Four protons and five neutrons in the 0h11/2 shell with a schematic force: bounds on the lowest I = 1/2, T = 1/2 level

Four protons and five neutrons occupy one j = 11/2 orbit, a finite basis of 24 states. In MeV,
H = −3 n₀ − 3 n₁ − 2 n₂ − n₃ + 2 n₄ + n₅ + 3 n₆ − n₇ + 2 n₉,
where n_J counts the pairs of angular momentum J = 0, …, 11 (isospin 1 for even J, 0 for odd). Bound E, the lowest of the 100 levels with total spin I = 1/2 and isospin T = 1/2.

Bounds are rounded outwards (lower ones down, upper ones up), and the certificate's collected terms down. Gaps and percentages come from the printed numbers.

⟨H⟩ depends only on the mean n_J ≥ 0, so minimizing it under any conditions that every state obeys bounds E from below. There are 9·8/2 = 36 pairs, so E ≥ 36·(−3) = −108. Written as a sum over pairs, T² fixes Y = n₀ + n₂ + n₄ + n₆ + n₈ + n₁₀ at T(T + 1)/2 + 3·9·7/8 = 24. Likewise I² fixes X = 2 n₁ + 6 n₂ + 12 n₃ + 20 n₄ + 30 n₅ + 42 n₆ + 56 n₇ + 72 n₈ + 90 n₉ + 110 n₁₀ + 132 n₁₁ at I(I + 1) + 9·7·j(j + 1) = 3/4 + 9009/4 = 2253. These sum rules give −53.76, at n₀ ≈ 17.92, n₁₀ ≈ 6.08 and n₁₁ = 12.

The square of the rank-k multipole operator (k = 2, …, 11) can't be negative. Recoupled into pairs, it is G_k = 9 + 2 Σ R_k(J) n_J ≥ 0, with R_k(J) = −12(−1)^J{11/2 11/2 J; 11/2 11/2 k} (a 6j symbol). The isovector one (k ≥ 1) is G′_k = 27 + 2 (Σ_(J even) − 3 Σ_(J odd)) R_k(J) n_J ≥ 0. The SO(5) quasi-spin Casimir gives n₀ = [(9 − v)(21 − v)/4 + t(t + 1) − 3/4]/12 at seniority v and reduced isospin t. State counting allows (v, t) = (3, 1/2), (5, 5/2), (5, 3/2), (5, 1/2) and (7, 3/2), with n₀ = 9/4, 2, 19/12, 4/3 and 5/6, and two more, down to 0, so n₀ ≤ 9/4.

Of these 22 inequalities the minimum violates twelve. Each step imposes the violated one that raises the bound most. Only the closest runners-up are named, and bounds come from the unrounded minima.
1. G₃ = 9 − (6006 n₀ + 4998 n₁ + 3198 n₂ + 1006 n₃ − 1058 n₄ − 2450 n₅ − 2730 n₆ − 1722 n₇ + 294 n₈ + 2358 n₉ + 2574 n₁₀ − 2178 n₁₁)/3003 is −23.3 there. Imposing G₃ ≥ 0 gives E ≥ −31.88, at n₂ ≈ 15.85, n₇ ≈ 0.169, n₈ ≈ 8.15 and n₁₁ ≈ 11.83. In its place, G₅ (which was −29) would give −41.23, G₇ (which was −27) would give −45.53 and n₀ ≤ 9/4 would give −45.90.
2. G₁₁ = 9 − (1352078 n₀ − 1144066 n₁ + 817190 n₂ − 490314 n₃ + 245157 n₄ − 100947 n₅ + 33649 n₆ − 8855 n₇ + 1771 n₈ − 253 n₉ + 23 n₁₀ − n₁₁)/676039 is −10.2 there. Imposing G₁₁ ≥ 0 gives E ≥ −28.47, at n₁ ≈ 2.13, n₂ ≈ 10.41, n₇ ≈ 1.24, n₈ ≈ 13.59 and n₁₁ ≈ 8.62. In its place, G′₁ (which was −62) would give −29.08, G′₃ (which was −17) would give −29.17 and G₈ (which was −11) would give −31.04.
3. G′₁ = 27 − (286 n₀ − 834 n₁ + 262 n₂ − 714 n₃ + 206 n₄ − 498 n₅ + 118 n₆ − 186 n₇ − 2 n₈ + 222 n₉ − 154 n₁₀ + 726 n₁₁)/143 is −21.6 there. Imposing G′₁ ≥ 0 gives E ≥ −27.88, at n₀ ≈ 4.07, n₁ ≈ 1.66, n₂ ≈ 3.04, n₇ ≈ 4.59, n₈ ≈ 16.88 and n₁₁ ≈ 5.75. In its place, G′₂ (which was −11) would give −28.18.
4. G₇ = 9 − (461890 n₀ + 100130 n₁ − 204782 n₂ − 132430 n₃ + 127585 n₄ + 135185 n₅ − 114855 n₆ − 107031 n₇ + 182055 n₈ − 102985 n₉ + 27775 n₁₀ − 3025 n₁₁)/230945 is −8.3 there. Imposing G₇ ≥ 0 gives E ≥ −27.83, at n₀ ≈ 2.20, n₁ ≈ 1.50, n₂ ≈ 5.93, n₇ ≈ 4.87, n₈ ≈ 14.41, n₁₀ ≈ 1.46 and n₁₁ ≈ 5.63. In its place, n₀ ≤ 9/4 would give −27.83.
Now all 22 hold. For a certificate, subtract the conditions with rounded multipliers, collect terms, and give all 36 pairs the lowest coefficient:
H ≥ H − 0.7701 G₃ − 0.2147 G₁₁ − 0.03186 G′₁ − 0.006411 G₇ − 1.339 (Y − 24) − 0.01437 (X − 2253)
≥ 54.7304 − 2.2929 n₀ − 2.2935 n₁ − 2.2929 n₂ − 1.2330 n₃ + 0.2295 n₄ − 0.1987 n₅ + 0.3911 n₆ − 2.2936 n₇ − 2.2931 n₈ + 1.3579 n₉ − 2.2932 n₁₀ − 2.2938 n₁₁
≥ 54.7304 − 36·2.2938 ≥ −27.85. The unrounded certificate, which isn't printed, proves the stronger −27.83.
Leaving out one group at a time, the linear program falls to −36.33 without the odd-rank G_k and to −28.22 without the G′_k, and can spare seniority or the even-rank G_k.

Trial states in this sector bound E from above. One of greatest G₂, with n_J ≈ 0.92, 0.83, 3.68, 1.54, 5.29, 1.83, 3.79, 1.04, 3.22, 1.72, 7.10, 5.03, gives E ≤ 12.02. The best I = 1/2, T = 1/2 vector in 17,939 determinants (7 s), with n_J ≈ 0.78, 0.86, 3.54, 1.55, 2.48, 1.73, 3.65, 3.00, 7.05, 1.82, 6.50, 3.05, gives E ≤ 4.74. The best vector's excess of 32.59 MeV over −27.85 comes from the certificate's terms (multiplier times value in the unrounded state), led by 2.6849·3.65 for n₆ (30%), 3.6517·1.82 for n₉ (20%), 2.5233·2.48 for n₄ (19%), 2.0951·1.73 for n₅ (11%) and 0.7701·3.56 for G₃ (8%).

For O of the form a†a†a† (T1) or a†a†a (T2), the three-body terms of O†O + OO† ≥ 0 cancel, which leaves 61 matrix conditions on the n_J, of size ≤ 12. Step 4 violates 31, above all T2 at rank 5/2 and isospin 1/2. That one implies −45 n₀ + 7 n₁ − 7 n₂ + 10 n₃ + 9 n₄ + 13 n₅ + 69 n₆ + 19 n₇ − 17 n₈ + 27 n₉ − 19 n₁₀ + 14 n₁₁ ≥ 0, where step 4 has −231, and this cut alone gives −22.47. With all 61, a minimum (uncertified) has n_J ≈ 1.96, 1.34, 3.89, 0.56, 0.62, 0.43, 3.49, 3.37, 11.53, 1.86, 2.51, 4.44.
conditions | E ≥ | gap | time
sum rules | −53.76 | 417% | <1 ms
linear program | −27.83 | 232% | 4 ms
+ T1 | −19.76 | 175% | 30 ms
+ T2 | −5.78 | 75% | 0.1 s
Gaps to the upper bound are shares of the 14.03 MeV of binding below 18.77, the mean energy of all T = 1/2 states. So −5.78 ≤ E ≤ 4.74 MeV, with the lower bound from the T2 row, whose own certificate isn't printed.

Nearby spins have these numbers of levels, two lower bounds and upper bound.
I | levels | linear program | + T1, T2 | E ≤
1/2 | 100 | −27.83 | −5.78 | 4.74
3/2 | 192 | −27.79 | −6.69 | 2.27
5/2 | 282 | −27.72 | −7.54 | 1.56
7/2 | 364 | −27.61 | −8.03 | 1.46
9/2 | 428 | −27.48 | −8.22 | 0.73
11/2 | 486 | −27.30 | −8.28 | 0.65
13/2 | 527 | −27.09 | −8.26 | 1.70
15/2 | 551 | −26.84 | −8.20 | 2.79
The lowest T = 1/2 level lies at or below 0.65. Run on all 34 possible spins, listed or not, the linear program excludes none. Adding T1 and T2 leaves I ≤ 47/2, the least bound among the rest being 1.38 at I = 49/2.